Handy–Bessis bounds for the potential −1/r + 0.1r (five dimensions, ℓ = 3)

A particle in five dimensions has H = ½p² + V(r), with V = −1/r + 0.1r and ħ = m = 1. Its angular momentum is ℓ = 3. Bound the lowest level of this sector, E₀.

Bounds, including derived ones, are rounded outwards (lower ones down, upper ones up). Widths and widening factors come from the printed numbers.

The reduced radial function u obeys −0.5u″ + Uu = Eu, with U = 10r⁻² − r⁻¹ + 0.1r, and vanishes at the origin like r⁵. The lowest state has no node, so μₜ = ∫rᵗ Gu dr, with G = r⁵, are the moments of a positive measure. For a test function Gh, (H − E)Gh = GR with
  R = −0.5h″ − 5r⁻¹h′ + (0.1r − r⁻¹ − E)h.
At E = E₀, ∫GRu dr = 0. Taking h = rᵗ gives
  0.1μₜ₊₁ − Eμₜ − μₜ₋₁ − 0.5t(t + 9)μₜ₋₂ = 0
With μ₀ = 1, in terms of E and μ₁,
  μ₋₁ = −E + 0.1μ₁
  μ₂ = 10 − 50E + 5μ₁ + 10Eμ₁
  μ₃ = 110 + 100E − 500E² + 10μ₁ + 50Eμ₁ + 100E²μ₁
  μ₄ = 100 + 600E + 1000E² − 5000E³ + 230μ₁ + 200Eμ₁ + 500E²μ₁ + 1000E³μ₁
  μ₅ = 3700 − 11000E + 1000E² + 10000E³ − 50000E⁴ + 1400μ₁ + 5400Eμ₁ + 3000E²μ₁ + 5000E³μ₁ + 10000E⁴μ₁

Their Hankel matrix must be positive, also when weighted by r⁻¹. For instance,
  μ₂ − μ₁² = 10 − 50E + 5μ₁ + 10Eμ₁ − μ₁² ≥ 0
  μ₁μ₃ − μ₂² = −100 + 1000E − 2500E² + 10μ₁ + 400Eμ₁ + 500E²μ₁ − 15μ₁² − 50Eμ₁² ≥ 0
Where that fails, some h has R > 0, which the integral above forbids at E₀. The table has the best bounds found as more moments are used, each with an exactly checked h. Diagonalization guides the search for E. The interval's width is relative to the first excitation energy in this sector, E₁ − E₀ ≈ 0.224.

moments up to | matrix size | E₀ | width | seconds
r² | 2 | none | — | 0.01
r⁴ | 3 | [0.41, 1.33] | 4.1 | 0.03
r⁶ | 4 | [0.72, 1.31] | 2.6 | 0.03
r⁸ | 5 | [0.811, 0.95] | 0.62 | 0.03
r¹⁰ | 6 | [0.8202, 0.842] | 0.097 | 0.03
r¹² | 7 | [0.8219, 0.8243] | 0.011 | 0.04
r¹⁴ | 8 | [0.8226, 0.82354] | 0.0042 | 0.05
r¹⁶ | 9 | [0.823338, 0.823420] | 3.7×10⁻⁴ | 0.05
r²⁰ | 11 | [0.8233798, 0.8233826] | 1.3×10⁻⁵ | 0.08
r²⁴ | 13 | [0.82338079, 0.823380881] | 4.1×10⁻⁷ | 0.1
r²⁸ | 15 | [0.823380855, 0.823380859] | 1.8×10⁻⁸ | 0.2

With moments up to r¹²: leaving out the matrix weighted by r⁻¹ widens the interval to [0.8219, 0.829], by a factor of 3.0. Any positive factor may multiply both the measure and the test function, which changes the recursion. With moments up to r¹², and factors scaled to the diagonalized state's size:

factor | E₀ | width
exp(−0.4r) | [0.823342, 0.82358] | 0.0011
exp(−r) | [0.8233767, 0.8233837] | 3.1×10⁻⁵
exp(−2r) | [0.823343, 0.8233826] | 1.8×10⁻⁴

With the factor exp(−r),
  R = −0.5h″ + (1 − 5r⁻¹)h′ + (0.1r − 0.5 + 4r⁻¹ − E)h
  0.1μₜ₊₁ − [0.5 + E]μₜ + (t + 4)μₜ₋₁ − 0.5t(t + 9)μₜ₋₂ = 0
At E = 0.822,
  h = r⁵ − 20r⁴ + 60r³ + 560r² − 470r + 3040
  h′ = 5r⁴ − 80r³ + 180r² + 1120r − 470
  h″ = 20r³ − 240r² + 360r + 1120
  R = 0.1r⁶ − 3.322r⁵ + 41.44r⁴ − 218.32r³ + 152.68r² + 3205.34r − 12528.88 + 14510r⁻¹
R is positive for r > 0, with minimum 0.80 at r ≈ 6.05. As h > 0 too, the local energy E + R/h exceeds E, and E₀ > 0.822 (Barta).
At E = 0.8236,
  h = r⁷ − 1070r⁵ + 21000r⁴ − 142300r³ + 359500r² − 1132000r + 229000
  h′ = 7r⁶ − 5350r⁴ + 84000r³ − 426900r² + 719000r − 1132000
  h″ = 42r⁵ − 21400r³ + 252000r² − 853800r + 719000
  R = 0.1r⁸ − 1.3236r⁷ − 96r⁶ + 3460.252r⁵ − 51655.6r⁴ + 429748.28r³ − 2131134.2r² + 6239615.2r − 9917604.4 + 6576000r⁻¹
R is positive for r > 0, with minimum 15 at r ≈ 5.14. Here h changes sign at r ≈ 0.216 and 13.6. Kept only where h < 0, so that hR < 0, the test function is a trial state of energy below E, so E₀ < 0.8236.

moments up to | E₀ with this factor | width | seconds
r² | ≥ 0.789 | — | 0.01
r⁴ | [0.789, 0.832] | 0.19 | 0.02
r⁶ | [0.8222, 0.831] | 0.039 | 0.03
r⁸ | [0.8226, 0.82355] | 0.0042 | 0.03
r¹⁰ | [0.823362, 0.82345] | 3.9×10⁻⁴ | 0.04
r¹² | [0.8233767, 0.8233837] | 3.1×10⁻⁵ | 0.04
r¹⁴ | [0.8233802, 0.82338105] | 3.8×10⁻⁶ | 0.05
r¹⁶ | [0.823380847, 0.82338096] | 5.0×10⁻⁷ | 0.06
r²⁰ | [0.823380856, 0.823380857] | 4.5×10⁻⁹ | 0.09

E₀ is concave in the coefficient of r⁻¹ in V, with slope ⟨r⁻¹⟩. The same method gives E₀ ≥ 0.80579052 at −1.1 and E₀ ≥ 0.84080996 at −0.9. The chords to E₀ ≤ 0.823380857 at −1 put ⟨r⁻¹⟩ in [0.1742, 0.1760], and diagonalization gives 0.1751.

Perturbation theory about the Coulomb potential −5/r, whose lowest state is r⁵ exp(−r), multiplies that state by 1 + h₁ + h₂ + …, with
  h₁ = 0.8r − 0.05r²
  h₂ = (708r² − 92r³ + 3r⁴)/2400
Its partial sums, of the terms as rounded, compare with the best bounds on E₀ as follows.

order | energy term | sum | (sum − nearer bound)/(E₁ − E₀)
0 and 1 | 0.85 | 0.850000 | 0.12
2 | −0.045 | 0.805000 | −0.082
3 | 0.03025 | 0.835250 | 0.053
4 | ≈ −0.018081 | 0.817169 | −0.028
5 | 1309/160000 ≈ 0.008181 | 0.825350 | 0.0088
6 | ≈ −0.001544 | 0.823806 | 0.0019

Let E* be the lowest level for ℓ = 4. With test functions r⁶ exp(−r) h,
  R = −0.5h″ + (1 − 6r⁻¹)h′ + (0.1r − 0.5 + 5r⁻¹ − E)h
  0.1μₜ₊₁ − [0.5 + E]μₜ + (t + 5)μₜ₋₁ − 0.5t(t + 11)μₜ₋₂ = 0
  μ₋₁ = 0.1 + 0.2E − 0.02μ₁
  μ₂ = −54 + 12E + 3.8μ₁ + 10Eμ₁
  μ₃ = −140 − 480E + 120E² − 51μ₁ + 88Eμ₁ + 100E²μ₁
At E = 0.962,
  h = r⁵ − 600r³ + 7300r² − 22030r + 36500
  h′ = 5r⁴ − 1800r² + 14600r − 22030
  h″ = 20r³ − 3600r + 14600
  R = 0.1r⁶ − 1.462r⁵ − 50r⁴ + 1567.2r³ − 17675.6r² + 99557.86r − 280443 + 314680r⁻¹
R is positive for r > 0, with minimum 3.8 at r ≈ 7.14. Also h > 0, so E* > 0.962.
At E = 0.98,
  h = r³ − 10r² − 20r + 70
  h′ = 3r² − 20r − 20
  h″ = 6r − 20
  R = 0.1r⁴ − 2.48r³ + 20.8r² − 54.4r − 93.6 + 470r⁻¹
R is positive for r > 0, with minimum 0.72 at r ≈ 5.33. Here h changes sign at r ≈ 1.96 and 11.2, so E* < 0.98.
Moments up to r²⁰ put E* in [0.963692179, 0.963692181], and E* − E₀ in [0.140311322, 0.140311325].